Ising star of five spins with a mode that stretches one bond

With Pauli matrices X, Y, Z, and no cut-off on the quanta, whose energy is the unit,
H = h + a†a + gV(a + a†), g = 2,
h = 0.25(X₁ + X₂ + X₃ + X₄ + X₅) + 0.5(Z₁Z₂ + Z₁Z₃ + Z₁Z₄ + Z₁Z₅),
V = Z₁Z₅.
Enclose the lowest energy E.

Bounds are rounded outwards (lower ones down, upper ones up). Gaps come from the printed numbers.

h has the lowest level −2.265. With |A|² = A†A, dropping |a + gV|² leaves h − 4V² ≥ −6.266, where
V² = 1.
The bound ignores the commutators
C = [h, V] = −0.5i(Y₁Z₅ + Z₁Y₅),
D = [V, C] = −X₁ − X₅,
C†C = 0.5 + 0.5X₁X₅.

Eigenstates have ⟨[H, Va]⟩ = ⟨(C − V)a − gV²⟩ = 0. Adding cg times this and its adjoint turns the square into |a + g(1 − c)V − gcC|², and leaves h − g²[(1 + c²)V² − c(1 − c)D + c²C†C]. Its lowest level, a lower bound on E for any c, is at least −6.222 at c = 0.02, −6.209 at 0.03, −6.198 at 0.05, −6.258 at 0.1 and −6.417 at 0.15 (near the best of eleven values tried, 20 ms in all). For c = 0.05 the operator is
h − 4.01V² + 0.19D − 0.01C†C = −4.015 + 0.06(X₁ + X₅) + 0.25(X₂ + X₃ + X₄) + 0.5(Z₁Z₂ + Z₁Z₃ + Z₁Z₄ + Z₁Z₅) − 0.005X₁X₅.

The adiabatic bound works with the coordinate q = (a + a†)/2 instead. The zero-point energy of an oscillator of frequency κ gives a†a ≥ (1 − κ²)q² − (1 − κ)/2, and what is left can be minimized at each q. The lowest level of h + 4qV is concave in q, so it lies above its chords, and its slope is at most 4 in size. At q = −2.4, −2, …, 2.4 it is at least −10.785, −9.186, −7.588, −5.992, −4.399, −2.824, −2.266, −3.804, −5.394, −6.989, −8.587, −10.185, −11.784. With κ = 0.05 the worst piece is −2.19 − 3.9975q + 0.9975q² − 0.475, at q ≈ 2.004, so E ≥ −6.671. A finer and wider grid gives −6.670 at κ = 0.05, and a coherent state at q = 2 gives E ≤ −6.184.

Ritz gives −3.765 with 1 quantum, −4.634 with 2, −5.558 with 4, −6.123 with 8 and −6.184991 with 16. From below, E ≥ x if every 32×32 pivot Fₙ = h + n − x − (n + 1)g²VFₙ₊₁⁻¹V is positive, where a completed square shows Fₙ ≥ n/2 for large n. With that and Ritz at 37 quanta, E is in [−6.1850031, −6.1850030] (0.1 s). Relative to the shift from h's level (≈ 3.92) the gaps are 2.1% (square), 0.33% (commutator) and 12% (adiabatic).

uncertified means | h | D | C†C
lowest level at c = 0 | −2.27 | 0.68 | 0.59
at c = 0.05 | −2.22 | 0.18 | 0.55
Ritz state, with ⟨a†a⟩ ≈ 4.0 | −2.19 | 0.06 | 0.55

As g varies, with the lower bounds on the left:
g | square | commutator (c) | adiabatic (κ) | E | coherent state
0.5 | −2.516 | −2.504 (0.15) | −2.804 (0.55) | [−2.488, −2.487] | −2.478
1 | −3.266 | −3.230 (0.1) | −3.641 (0.25) | [−3.205, −3.204] | −3.200
1.5 | −4.516 | −4.466 (0.1) | −4.913 (0.1) | [−4.441, −4.440] | −4.439
2 | −6.266 | −6.198 (0.05) | −6.670 (0.05) | [−6.186, −6.185] | −6.184
3 | −11.266 | −11.190 (0.03) | −11.679 (0.05) | [−11.181, −11.180] | −11.180
4 | −18.266 | −18.192 (0.01) | −18.680 (0) | [−18.180, −18.179] | −18.179